Bounds on ground-state correlations in the spinless t–V model on the star lattice at n = 1/2

Spinless fermions move on an infinite two-dimensional lattice with sites A, B, C, D, E and F in each cell. Each cell's bonds, with the far end's cell offset in brackets, are of two types:
  α (in triangles): A–B, A–C, B–C, D–E, D–F, E–F
  β (between triangles): A–D, E–B(1,0), F–C(0,1)
Each site has three bonds.

  H = Σ_bonds [−t T_ij + V q_i q_j],

with T_ij = c†_i c_j + h.c. and q_i = n_i − ½. Here t = 1 and V = 4. There are n = 1/2 fermions per site, or 3 per cell, and e is the ground-state energy per site. What can be proved about ⟨q(A00) q(B00)⟩ and ⟨T(A00,D00)⟩ and about other local means, in any ground state averaged over the translations and point symmetries of H? Sites are named by position, so B10 is site B of cell (1,0).

Bounds and proved ranges are rounded outwards (lower ends down, upper ends up), and a tiny safety margin can shift even round values. Percentages and ratios come from the printed numbers.

The state's expectation values (moments) have the given density, and obey four more kinds of constraint. Minimizing and maximizing a mean over all symmetric moments that do so is a semidefinite program, whose dual certifies the range.

Positivity: ⟨O†O⟩ ≥ 0 for every O on one bond, and for all linear combinations of the following. Operators are taken from windows: those of radius 0 to 6, counted in bonds, around the site A00 hold 1, 4, 8, 14, 22, 34 and 48 sites. The largest supplies c_i. That of radius 4 supplies n_i; c†_i c_j; c_i c_j; q_i c_j. Here a pair i, j is a bond. Adjoints are included. Positivity is also imposed for all O on the sites A00 B00 C00 D00 E00 F00. These involve 686 moments and give e ≥ −1.331.

Energy: a ground state lies below every trial state. Uncorrelated sites, filled at random, have energy 0. A Hartree–Fock state (densities that differ by up to 0.76 on equivalent sites) gives e ≤ −1.216. Separate strips holding 17/18 of the bonds, in matrix-product states of bond dimension 120, give e ≤ −1.212. So the moments' energy is held below −1.216.

Stationarity: ⟨[H, O]⟩ = 0 for every number-conserving O. A search among O of low degree gave 20 independent equations with no new moments, raising the bound to −1.330.

Stability: the state is a ground state of H − μN for some chemical potential μ, so ⟨O†[H − μN, O]⟩ ≥ 0. This is imposed for linear combinations of one-site operators from the window of radius 4. Since μ is unknown, they have to conserve N. For Hermitian O it is the sum rule ⟨[O, [H, O]]⟩ ≥ 0:
  O = q(A00) gives 2⟨T(A00,B00)⟩ + ⟨T(A00,D00)⟩ ≥ 0.

The table has the proved ranges as constraints are added, and then as some are weakened again.
constraints | ⟨q(A00) q(B00)⟩ | ⟨T(A00,D00)⟩ | seconds
single bonds and energy | −0.2500 to 0.0474 | −1.000 to 1.000 | <0.1
positivity and energy | −0.0834 to −0.0322 | 0.312 to 0.928 | 5
+ stationarity | −0.0834 to −0.0370 | 0.319 to 0.861 | 5
+ stability | −0.0834 to −0.0370 | 0.319 to 0.861 | 5
no energy ceiling | −0.0834 to 0.2500 | −0.001 to 0.890 | 3
no energy ceiling and no stability | −0.0834 to 0.2500 | −0.855 to 0.890 | 4
For ⟨q(A00) q(B00)⟩, stationarity narrows the range by 9.4%. With no ceiling it is 7.2 times as wide. For ⟨T(A00,D00)⟩, stationarity narrows the range by 12%. With no ceiling it is 1.6 times as wide, and there stability cuts 49% of the range.

With all constraints, the proved ranges are these, beside uncertified values.
mean | bonds apart | proved range | best trial state
⟨T(A00,D00)⟩ | 1 | 0.319 to 0.861 | 0.579
⟨T(A00,B00)⟩ | 1 | 0.091 to 0.436 | 0.269
⟨T(A00,E00)⟩ | 2 | −0.144 to 0.065 | −0.030
⟨q(A00) q(B00)⟩ | 1 | −0.0834 to −0.0370 | −0.0679
⟨q(A00) q(D00)⟩ | 1 | −0.236 to −0.099 | −0.193
⟨q(A00) q(E00)⟩ | 2 | −0.015 to 0.077 | 0.045

The ranges prove, for instance, ⟨q(A00) q(B00)⟩ > ⟨q(A00) q(D00)⟩. The energy itself is known to 9.4% of the 1.216 gained over the uncorrelated sites: −1.330 ≤ e ≤ −1.216.